Local energies for hard-core bosons on a graph of six sites and eight bonds

The bonds ⟨ij⟩ are 1–2, 1–3, 1–4, 2–5, 3–4, 3–5, 4–5, 5–6. N bosons, at most one to a site, have H = Σ [V nᵢnⱼ − t(bᵢ†bⱼ + bⱼ†bᵢ)]. Enclose the lowest eigenvalue E₀ for
  (a) N = 4; t = 1; V = −1 on 5–6, 1 on 1–3, 1–4, 2–5 and 4 elsewhere
  (b) N = 4; t = 1; V = 2

Bounds are rounded outwards (lower ones down, upper ones up). Percentages come from the rounded numbers as printed.

(a) No off-diagonal element is positive, so by Perron–Frobenius some ground state is nonnegative and has every symmetry. Up to the site permutation (3 4), the amplitudes (with their weights) are ψ₁ on 111100 (1), ψ₂ on 111010 (2), ψ₃ on 111001 (2), ψ₄ on 110011 (1), ψ₅ on 101110 (1), ψ₆ on 101101 (1), ψ₇ on 101011 (2), ψ₈ on 011110 (1), ψ₉ on 011101 (1), ψ₁₀ on 011011 (2), ψ₁₁ on 001111 (1). The weight w counts the configurations that share an amplitude. H is symmetric for the squared norm Σ wψ², and ⟨H⟩ = Σ wψ(Hψ)/Σ wψ². On the amplitudes, H acts as
  (Hψ)₁ = 10ψ₁ − 2ψ₂ − ψ₅
  (Hψ)₂ = −ψ₁ + 9ψ₂ − ψ₃ − ψ₈
  (Hψ)₃ = −ψ₂ + 4ψ₃ − ψ₄ − ψ₇ − ψ₉
  (Hψ)₄ = −2ψ₃ + 4ψ₄ − 2ψ₁₀
  (Hψ)₅ = −ψ₁ + 14ψ₅ − ψ₆ − ψ₈
  (Hψ)₆ = −ψ₅ + 6ψ₆ − 2ψ₇ − ψ₉
  (Hψ)₇ = −ψ₃ − ψ₆ + 3ψ₇ − ψ₁₀ − ψ₁₁
  (Hψ)₈ = −2ψ₂ − ψ₅ + 13ψ₈ − ψ₉
  (Hψ)₉ = −2ψ₃ − ψ₆ − ψ₈ + 4ψ₉ − 2ψ₁₀ − ψ₁₁
  (Hψ)₁₀ = −ψ₄ − ψ₇ − ψ₉ + 3ψ₁₀
  (Hψ)₁₁ = −2ψ₇ − ψ₉ + 11ψ₁₁
The row sums are 7, 6, 0, 0, 11, 2, −1, 9, −3, 0, 8, so E₀ ≥ −3 (Gershgorin).

For any positive ψ, the lowest level is a weighted average of the entry-by-entry ratios Hψ/ψ, as the overlap of ψ with that nonnegative ground state shows. So the least ratio is a lower bound (Barta), while ⟨H⟩ is an upper bound. ψ = (1, 1, 4, 5, 1, 3, 5, 1, 6, 5, 2) gives Hψ = (7, 3, −1, 2, 9, 1, 1, 4, 0, −1, 6), with ratios of about 7, 3, −0.25, 0.4, 9, 0.33, 0.2, 4, 0, −0.2, 3. The least gives E₀ ≥ −1/4 = −0.25, and ⟨H⟩ = (7 + 6 − 8 + 10 + 9 + 3 + 10 + 4 − 10 + 12)/(1 + 2 + 32 + 25 + 1 + 9 + 50 + 1 + 36 + 50 + 4) = 43/211 ≤ 0.2038.

ψ = (1, 1, 6, 7, 1, 4, 7, 1, 9, 8, 3) gives Hψ = (7, 1, 0, 0, 8, 0, 0, 1, 0, 1, 10), with ratios of about 7, 1, 0, 0, 8, 0, 0, 1, 0, 0.125, 3.33. The least gives E₀ ≥ 0, and ⟨H⟩ = (7 + 2 + 8 + 1 + 16 + 30)/(1 + 2 + 72 + 49 + 1 + 16 + 98 + 1 + 81 + 128 + 9) = 32/229 ≤ 0.1398.

Hence 0 ≤ E₀ ≤ 0.1398, a gap of 3.6% of the trial energy's depth below the best unsymmetrized configuration (at 4). Numerically (uncertified) E₀ ≈ 0.0959, so the lower bound has 69% of the slack.

(b) Now
  (Hψ)₁ = 8ψ₁ − 2ψ₂ − ψ₅
  (Hψ)₂ = −ψ₁ + 7ψ₂ − ψ₃ − ψ₈
  (Hψ)₃ = −ψ₂ + 3ψ₃ − ψ₄ − ψ₇ − ψ₉
  (Hψ)₄ = −2ψ₃ + 6ψ₄ − 2ψ₁₀
  (Hψ)₅ = −ψ₁ + 10ψ₅ − ψ₆ − ψ₈
  (Hψ)₆ = −ψ₅ + 6ψ₆ − 2ψ₇ − ψ₉
  (Hψ)₇ = −ψ₃ − ψ₆ + 5ψ₇ − ψ₁₀ − ψ₁₁
  (Hψ)₈ = −2ψ₂ − ψ₅ + 8ψ₈ − ψ₉
  (Hψ)₉ = −2ψ₃ − ψ₆ − ψ₈ + 2ψ₉ − 2ψ₁₀ − ψ₁₁
  (Hψ)₁₀ = −ψ₄ − ψ₇ − ψ₉ + 5ψ₁₀
  (Hψ)₁₁ = −2ψ₇ − ψ₉ + 8ψ₁₁
The row sums are 5, 4, −1, 2, 7, 2, 1, 4, −5, 2, 5, so E₀ ≥ −5.

ψ = (1, 1, 3, 2, 1, 2, 2, 2, 6, 2, 2) gives Hψ = (5, 1, −2, 2, 5, 1, 1, 7, −4, 0, 6), with ratios of about 5, 1, −0.67, 1, 5, 0.5, 0.5, 3.5, −0.67, 0, 3. The least gives E₀ ≥ −2/3 ≥ −0.6667, and ⟨H⟩ = (5 + 2 − 12 + 4 + 5 + 2 + 4 + 14 − 24 + 12)/(1 + 2 + 18 + 4 + 1 + 4 + 8 + 4 + 36 + 8 + 4) = 2/15 ≤ 0.1334.

ψ = (1, 2, 10, 6, 1, 5, 5, 3, 19, 6, 4) gives Hψ = (3, 0, −2, 4, 1, 0, 0, 0, −6, 0, 3), with ratios of about 3, 0, −0.2, 0.67, 1, 0, 0, 0, −0.32, 0, 0.75. The least gives E₀ ≥ −6/19 ≥ −0.3158, and ⟨H⟩ = (3 − 40 + 24 + 1 − 114 + 12)/(1 + 8 + 200 + 36 + 1 + 25 + 50 + 9 + 361 + 72 + 16) = −6/41 ≤ −0.1463.

Hence −0.3158 ≤ E₀ ≤ −0.1463, a gap of 7.9% of the trial energy's depth below the best unsymmetrized configuration (at 2). Numerically E₀ ≈ −0.1607, so the lower bound has 92% of the slack.